Anticommuting sets for a compass model on the complete bipartite graph of 2 + 4 sites

Each site has a spin ½ with Pauli matrices X, Y, Z, and a string is a product of these. Enclose the lowest eigenvalue E₀ of
  (a) H = Z₁Z₃ + Y₁Y₄ + X₁X₅ + X₁X₆ + X₂X₃ + X₂X₄ + Y₂Y₅ + Z₂Z₆
  (b) H = Y₁Y₃ + X₁X₄ + X₁X₅ + Z₁Z₆ + Z₂Z₃ + Z₂Z₄ + Y₂Y₅ + X₂X₆
  (c) H = Z₁Z₃ + X₁X₄ + Y₁Y₅ + X₁X₆ + 3Y₂Y₃ + 3Z₂Z₄ + 3X₂X₅ + 3Z₂Z₆

Bounds are rounded outwards (lower ones down, upper ones up). Percentages come from the rounded numbers as printed.

(a) Giving each term its own lowest eigenvalue, E₀ ≥ −8. These terms anticommute:
  Z₁Z₃ with Y₁Y₄, X₁X₅, X₁X₆, X₂X₃
  Y₁Y₄ with X₁X₅, X₁X₆, X₂X₄
  X₁X₅ with Y₂Y₅
  X₁X₆ with Z₂Z₆
  X₂X₃ with Y₂Y₅, Z₂Z₆
  X₂X₄ with Y₂Y₅, Z₂Z₆
  Y₂Y₅ with Z₂Z₆
A sum Σ aP of mutually anticommuting strings squares to Σ a², so it is at least −√(Σ a²). Splitting the terms into such groups,
  Z₁Z₃ + Y₁Y₄ + X₁X₅ ≥ −√(1 + 1 + 1) = −√3
  X₂X₄ + Y₂Y₅ + Z₂Z₆ ≥ −√(1 + 1 + 1) = −√3
  X₂X₃ + X₁X₆ ≥ −2 (term by term)
and E₀ ≥ −2 − 2√3 ≥ −5.4642.

Putting a = ⟨P⟩ gives Σ⟨P⟩² ≤ 1 on any such set. These inequalities can be added with weights, even where the sets overlap. The weighted sets
  1 × {Z₁Z₃, Y₁Y₄, X₁X₅}
  1 × {Z₁Z₃, Y₁Y₄, X₁X₆}
  1 × {X₂X₃, Y₂Y₅, Z₂Z₆}
  1 × {X₂X₄, Y₂Y₅, Z₂Z₆}
add up to 2⟨Z₁Z₃⟩² + 2⟨Y₁Y₄⟩² + ⟨X₁X₅⟩² + ⟨X₁X₆⟩² + ⟨X₂X₃⟩² + ⟨X₂X₄⟩² + 2⟨Y₂Y₅⟩² + 2⟨Z₂Z₆⟩² ≤ 4. By Cauchy–Schwarz, with each squared coupling divided by its coefficient in that sum,
  ⟨H⟩² ≤ 4·(1/2 + 1/2 + 1 + 1 + 1 + 1 + 1/2 + 1/2) = 24,
so E₀ ≥ −2√6 ≥ −4.8990.

For an upper bound, take these blocks side by side (unnormalized, with Z = 1 on ↑):
  2|↑↑↑⟩ + 3|↑↑↓⟩ + 3|↑↓↑⟩ + 4|↑↓↓⟩ − 4|↓↑↑⟩ − 3|↓↑↓⟩ − 3|↓↓↑⟩ − 2|↓↓↓⟩ on sites 1, 3 and 4, with ⟨X₁⟩ = −17/19, ⟨X₃⟩ = ⟨X₄⟩ = 18/19, ⟨Y₁Y₄⟩ = ⟨Z₁Z₃⟩ = −6/19
  2|↑↑↑⟩ + 3|↑↑↓⟩ + 3|↑↓↑⟩ + 4|↑↓↓⟩ − 4|↓↑↑⟩ − 3|↓↑↓⟩ − 3|↓↓↑⟩ − 2|↓↓↓⟩ on sites 2, 5 and 6, with ⟨X₂⟩ = −17/19, ⟨X₅⟩ = ⟨X₆⟩ = 18/19, ⟨Y₂Y₅⟩ = ⟨Z₂Z₆⟩ = −6/19
A term's mean is the product of its parts' means in the blocks. This gives ⟨H⟩ = −6/19 − 6/19 + (−17/19)·(18/19) + (−17/19)·(18/19) + (−17/19)·(18/19) + (−17/19)·(18/19) − 6/19 − 6/19 = −1680/361 ≤ −4.6537.

Hence −4.8990 ≤ E₀ ≤ −4.6537, a gap of 5.3% of the trial energy's depth below the spectrum's mean (at 0). Numerically (uncertified) E₀ ≈ −4.6858, so the lower bound has 87% of the slack.

(b) Term by term, E₀ ≥ −8. These terms anticommute:
  Y₁Y₃ with X₁X₄, X₁X₅, Z₁Z₆, Z₂Z₃
  X₁X₄ with Z₁Z₆, Z₂Z₄
  X₁X₅ with Z₁Z₆, Y₂Y₅
  Z₁Z₆ with X₂X₆
  Z₂Z₃ with Y₂Y₅, X₂X₆
  Z₂Z₄ with Y₂Y₅, X₂X₆
  Y₂Y₅ with X₂X₆
Grouping the terms,
  Z₂Z₃ + Y₂Y₅ + X₂X₆ ≥ −√(1 + 1 + 1) = −√3
  Y₁Y₃ + X₁X₅ + Z₁Z₆ ≥ −√(1 + 1 + 1) = −√3
  X₁X₄ + Z₂Z₄ ≥ −√(1 + 1) = −√2
and E₀ ≥ −√2 − 2√3 ≥ −4.8784.

The weighted sets
  1 × {X₁X₄, Z₂Z₄}
  2 × {Z₂Z₃, Y₂Y₅, X₂X₆}
  1 × {Z₂Z₄, Y₂Y₅, X₂X₆}
  1 × {Y₁Y₃, X₁X₄, Z₁Z₆}
  2 × {Y₁Y₃, X₁X₅, Z₁Z₆}
add up to 3⟨Y₁Y₃⟩² + 2⟨X₁X₄⟩² + 2⟨X₁X₅⟩² + 3⟨Z₁Z₆⟩² + 2⟨Z₂Z₃⟩² + 2⟨Z₂Z₄⟩² + 3⟨Y₂Y₅⟩² + 3⟨X₂X₆⟩² ≤ 7. By Cauchy–Schwarz,
  ⟨H⟩² ≤ 7·(1/3 + 1/2 + 1/2 + 1/3 + 1/2 + 1/2 + 1/3 + 1/3) = 70/3,
so E₀ ≥ −4.8305.

For an upper bound, take these blocks side by side:
  |↑↑↓⟩ − 2|↑↓↑⟩ + 3|↑↓↓⟩ − |↓↑↓⟩ − 2|↓↓↑⟩ + 6|↓↓↓⟩ on sites 1, 3 and 4, with ⟨X₁⟩ = 42/55, ⟨Z₁⟩ = −27/55, ⟨Z₃⟩ = −51/55, ⟨Z₄⟩ = −39/55, ⟨X₁X₄⟩ = −36/55, ⟨Y₁Y₃⟩ = −18/55
  5|↑↑↑⟩ − 5|↑↓↑⟩ + |↓↑↑⟩ − |↓↑↓⟩ + |↓↓↑⟩ + |↓↓↓⟩ on sites 2, 5 and 6, with ⟨Z₂⟩ = 23/27, ⟨X₅⟩ = −25/27, ⟨Z₆⟩ = 25/27, ⟨X₂X₆⟩ = ⟨Y₂Y₅⟩ = −10/27
This gives ⟨H⟩ = −18/55 − 36/55 + (42/55)·(−25/27) + (−27/55)·(25/27) + (23/27)·(−51/55) + (23/27)·(−39/55) − 10/27 − 10/27 = −6353/1485 ≤ −4.2781.

Hence −4.8305 ≤ E₀ ≤ −4.2781, a gap of 13% of the trial energy's depth below the spectrum's mean (at 0). Numerically E₀ ≈ −4.4383, so the lower bound has 71% of the slack.

(c) Term by term, E₀ ≥ −16. These terms anticommute:
  Z₁Z₃ with X₁X₄, Y₁Y₅, X₁X₆, Y₂Y₃
  X₁X₄ with Y₁Y₅, Z₂Z₄
  Y₁Y₅ with X₁X₆, X₂X₅
  X₁X₆ with Z₂Z₆
  Y₂Y₃ with Z₂Z₄, X₂X₅, Z₂Z₆
  Z₂Z₄ with X₂X₅
  X₂X₅ with Z₂Z₆
Grouping the terms,
  Z₁Z₃ + X₁X₄ + Y₁Y₅ ≥ −√(1 + 1 + 1) = −√3
  3Y₂Y₃ + 3Z₂Z₄ + 3X₂X₅ ≥ −√(9 + 9 + 9) = −3√3
  X₁X₆ + 3Z₂Z₆ ≥ −√(1 + 9) = −√10
and E₀ ≥ −4√3 − √10 ≥ −10.0905.

The weighted sets
  5 × {Y₂Y₃, Z₂Z₄, X₂X₅}
  2 × {Z₁Z₃, X₁X₄, Y₁Y₅}
  3 × {Y₂Y₃, X₂X₅, Z₂Z₆}
  2 × {X₁X₆, Z₂Z₆}
add up to 2⟨Z₁Z₃⟩² + 2⟨X₁X₄⟩² + 2⟨Y₁Y₅⟩² + 2⟨X₁X₆⟩² + 8⟨Y₂Y₃⟩² + 5⟨Z₂Z₄⟩² + 8⟨X₂X₅⟩² + 5⟨Z₂Z₆⟩² ≤ 12. By Cauchy–Schwarz,
  ⟨H⟩² ≤ 12·(1/2 + 1/2 + 1/2 + 1/2 + 9/8 + 9/5 + 9/8 + 9/5) = 471/5,
so E₀ ≥ −9.7057.

For an upper bound, take these blocks side by side:
  |↑↑↓⟩ + |↑↓↑⟩ − 3i|↑↓↓⟩ − 7|↓↓↓⟩ on sites 1, 4 and 6, with ⟨Y₁⟩ = −7/10, ⟨Z₁⟩ = −19/30, ⟨Z₄⟩ = ⟨Z₆⟩ = −29/30, ⟨X₁X₄⟩ = ⟨X₁X₆⟩ = −7/30
  5|↑↑↑⟩ + 5i|↑↑↓⟩ − i|↓↑↑⟩ − |↓↑↓⟩ + |↓↓↑⟩ + i|↓↓↓⟩ on sites 2, 3 and 5, with ⟨Z₂⟩ = 23/27, ⟨Z₃⟩ = ⟨Y₅⟩ = 25/27, ⟨X₂X₅⟩ = ⟨Y₂Y₃⟩ = −10/27
This gives ⟨H⟩ = (−19/30)·(25/27) − 7/30 + (−7/10)·(25/27) − 7/30 + 3·(−10/27) + 3·(23/27)·(−29/30) + 3·(−10/27) + 3·(23/27)·(−29/30) = −718/81 ≤ −8.8641.

Hence −9.7057 ≤ E₀ ≤ −8.8641, a gap of 9.5% of the trial energy's depth below the spectrum's mean (at 0). Numerically E₀ ≈ −9.2576, so the lower bound has 53% of the slack.